Order of two Bloch levels at M in a hexagonal lattice with space group P6cc

A particle in the infinite continuum has H = −∇² + V, with

V = −0.3 C₁ + 0.2 C₂ + 0.1 C₃
C₁ = cos x + cos y + cos(x − y)
C₂ = sin 2z
C₃ = [cos(3x − 2y) − cos(3x − y) − cos(2x − 3y) + cos(2x + y) + cos(x − 3y) − cos(x + 2y)] sin z

The coordinates are the phases bᵢ·r of the cell's reciprocal basis, so ∇² = ∂x² + ∂x∂y + ∂y² + 1.5∂z², with energies in units of ħ²b₁²/2m. Reciprocal vectors G = (h, j, l) have integer entries, and |G|² = h² + hj + j² + 1.5l².

At Bloch vector k = (1/2, 0, 0), sector A is even under (x, y, z) → (x, x − y, z + π), and odd under (−x, −x + y, z + π). Sector B is even under (−x, −x + y, z + π) and (x, x − y, z + π). Bound their lowest levels, E_A and E_B, and Δ = E_B − E_A.

Bounds are rounded outwards (lower ones down, upper ones up), and each term in a sum's upper bound is rounded up. Percentages, and bounds on Δ for this V, come from the printed numbers.

Term by term V ≥ −(0.3×3 + 0.2×1 + 0.1×6) = −1.7, and subdividing the cell proves V ≥ v = −1.11.

Sector A has symmetrized waves of kinetic energy 0.25, 1.75, 2.25, …, of which ten are needed.

function | kinetic energy t | mean square
f₁ = sin(x/2) | 0.25 | 1/2
f₂ = sin(3x/2 − y) + sin(x/2 + y) | 1.75 | 1
f₃ = sin(3x/2) | 2.25 | 1/2
f₄ = sin(5x/2 − y) sin z − sin(3x/2 + y) sin z | 6.25 | 1/2
f₅ = sin(x/2) sin 2z | 6.25 | 1/4
f₆ = sin(5x/2 − 2y) sin z − sin(x/2 + 2y) sin z | 6.75 | 1/2
f₇ = sin(3x/2 − 3y) sin z | 8.25 | 1/4
f₈ = sin(5x/2 − 3y) sin z + sin(x/2 − 3y) sin z | 9.25 | 1/2
f₉ = sin(7x/2 − 2y) sin z − sin(3x/2 + 2y) sin z | 10.75 | 1/2
f₁₀ = sin(7x/2 − y) sin z − sin(5x/2 + y) sin z | 11.25 | 1/2

C₁f₁ = −(1/2) f₁ + (1/2) f₂ + (1/2) f₃
C₂f₁ = f₅
C₃f₁ = (1/2) f₄ − (1/2) f₆ + f₇ − (1/2) f₈ + (1/2) f₉ − (1/2) f₁₀
Vf₁ = 0.15 f₁ − 0.15 f₂ − 0.15 f₃ + 0.05 f₄ + 0.2 f₅ − 0.05 f₆ + 0.1 f₇ − 0.05 f₈ + 0.05 f₉ − 0.05 f₁₀

So f₁ has energy θ = 0.25 + 0.15 = 0.4, and squared couplings (after normalization) w₂ = 0.15²×2 = 0.045, w₃ = 0.15² = 0.0225, w₄ = 0.05² = 0.0025, w₅ = 0.2²/2 = 0.02, w₆ = 0.05² = 0.0025, w₇ = 0.1²/2 = 0.005, w₈ = 0.05² = 0.0025, w₉ = 0.05² = 0.0025 and w₁₀ = 0.05² = 0.0025. W = V − v is nonnegative with mean 1.26 in f₁, so Cauchy–Schwarz gives W ≥ |Wf₁⟩⟨Wf₁|/⟨f₁, Wf₁⟩ (Aronszajn). This rank-one term lifts the lowest level of −∇² + v from −0.86 to at least E, for any E between that and the next level, 0.64, at which Σ w/(t + v − E) ≤ 1.26²/(E + 0.86) − 1.26. At E = 0.26 the left side is 0.045/0.38 + 0.0225/0.88 + 0.0225/4.88 + 0.0025/5.38 + 0.005/6.88 + 0.0025/7.88 + 0.0025/9.38 + 0.0025/9.88 ≤ 0.119 + 0.026 + 0.005 + 0.001 + 0.001 + 0.001 + 0.001 + 0.001 = 0.155 and the right is at least 0.157, so E_A ≥ 0.26. V averages 0 in f₂, so f₁ + u f₂ has energy (0.4 − 0.6 u + 3.5 u²)/(1 + 2 u²), and u = 0.11 gives E_A ≤ 0.37.

Sector B starts at t = 0.25, 0.75, 1.75, …, of which ten are needed.

function | t | mean square
g₁ = cos(x/2) | 0.25 | 1/2
g₂ = cos(x/2 − y) | 0.75 | 1/2
g₃ = cos(3x/2 − y) + cos(x/2 + y) | 1.75 | 1
g₄ = cos(3x/2) | 2.25 | 1/2
g₅ = cos(5x/2 − y) sin z − cos(3x/2 + y) sin z | 6.25 | 1/2
g₆ = cos(x/2) sin 2z | 6.25 | 1/4
g₇ = cos(5x/2 − 2y) sin z − cos(x/2 + 2y) sin z | 6.75 | 1/2
g₈ = cos(5x/2 − 3y) sin z − cos(x/2 − 3y) sin z | 9.25 | 1/2
g₉ = cos(7x/2 − 2y) sin z − cos(3x/2 + 2y) sin z | 10.75 | 1/2
g₁₀ = cos(7x/2 − y) sin z − cos(5x/2 + y) sin z | 11.25 | 1/2

C₁g₁ = (1/2) g₁ + g₂ + (1/2) g₃ + (1/2) g₄
C₂g₁ = g₆
C₃g₁ = −(1/2) g₅ + (1/2) g₇ − (1/2) g₈ + (1/2) g₉ − (1/2) g₁₀
Vg₁ = −0.15 g₁ − 0.3 g₂ − 0.15 g₃ − 0.15 g₄ − 0.05 g₅ + 0.2 g₆ + 0.05 g₇ − 0.05 g₈ + 0.05 g₉ − 0.05 g₁₀

Here θ = 0.25 − 0.15 = 0.1, and w₂ = 0.3² = 0.09, w₃ = 0.15²×2 = 0.045, w₄ = 0.15² = 0.0225, w₅ = 0.05² = 0.0025, w₆ = 0.2²/2 = 0.02, w₇ = 0.05² = 0.0025, w₈ = 0.05² = 0.0025, w₉ = 0.05² = 0.0025 and w₁₀ = 0.05² = 0.0025. Now W has mean 0.96, and E = −0.44 lies between −0.86 and −0.36. The sum is 0.09/0.08 + 0.045/1.08 + 0.0225/1.58 + 0.0225/5.58 + 0.0025/6.08 + 0.0025/8.58 + 0.0025/10.08 + 0.0025/10.58 ≤ 1.125 + 0.042 + 0.015 + 0.005 + 0.001 + 0.001 + 0.001 + 0.001 = 1.191, against 0.96²/0.42 − 0.96 ≥ 1.234, so E_B ≥ −0.44. V averages 0 in g₂, so g₁ + u g₂ has energy (0.1 − 0.6 u + 0.75 u²)/(1 + u²), and u = 0.39 gives E_B ≤ −0.01.

So far −0.81 ≤ Δ ≤ −0.27, which already puts B lower. Now let P project on a sector's n functions of least kinetic energy, listed above or not. Ritz's upper bound ignores the rest. Schur's lower bound keeps the couplings to them, but lowers V to −1.11 among them. Aronszajn's lowers W = V + 1.11 ≥ 0 to WP(PWP)⁻¹PW, and also bounds the second level, which Temple's inequality needs.

sector | n | Ritz (upper) | Schur | Aronszajn | Temple | (upper − best lower)/splitting | time
A | 1 | 0.40 | 0.25 | 0.26 | 0.11 | 33% | 4 ms
A | 5 | 0.3501 | 0.3423 | 0.3424 | 0.3193 | 1.8% | 5 ms
A | 11 | 0.3495 | 0.3426 | 0.3426 | 0.3212 | 1.6% | 6 ms
A | 26 | 0.34455 | 0.34378 | 0.34378 | 0.33949 | 0.18% | 9 ms
A | 59 | 0.3438798 | 0.3438716 | 0.3438716 | 0.3437830 | 0.0019% | 20 ms
B | 1 | 0.10 | −0.52 | −0.44 | −3.30 | 127% | 4 ms
B | 3 | −0.059 | −0.093 | −0.090 | −0.137 | 7.3% | 4 ms
B | 7 | −0.0752 | −0.0804 | −0.0804 | −0.1069 | 1.2% | 5 ms
B | 16 | −0.0785 | −0.0800 | −0.0800 | −0.0893 | 0.35% | 7 ms
B | 37 | −0.07958 | −0.07977 | −0.07977 | −0.08177 | 0.045% | 13 ms
B | 82 | −0.07975106 | −0.07975168 | −0.07975167 | −0.07976551 | 0.00014% | 30 ms

Hence −0.42363147 ≤ Δ ≤ −0.42362266, and B is lower. Among all the levels at this k (uncertified), E_A is band 2 and E_B is band 1.

First-order perturbation theory gives Δ = −0.3. Second order gives 0.4 − 0.045/1.5 − 0.0225/2 − 0.0225/6 − 0.0025/6.5 − 0.005/8 − 0.0025/9 − 0.0025/10.5 − 0.0025/11 ≈ 0.3532 for A, which is provably too high, by about 2.2% of |Δ|. For B it gives 0.1 − 0.09/0.5 − 0.045/1.5 − 0.0225/2 − 0.0225/6 − 0.0025/6.5 − 0.0025/9 − 0.0025/10.5 − 0.0025/11 ≈ −0.1261, which is provably too low, by about 11% of |Δ|.

By Hellmann–Feynman, ⟨C⟩ is a level's slope in that term's amplitude. The means in the converged states are uncertified, and the last column is proved.

term | mean in f₁ | in state A | in g₁ | in state B | Δ without the term
C₁ | −1/2 | −0.13 | 1/2 | 1.51 | [0.000623, 0.000624]
C₂ | 0 | −0.03 | 0 | −0.03 | [−0.424, −0.423]
C₃ | 0 | −0.04 | 0 | −0.01 | [−0.425, −0.424]

Removing C₁ reverses the order.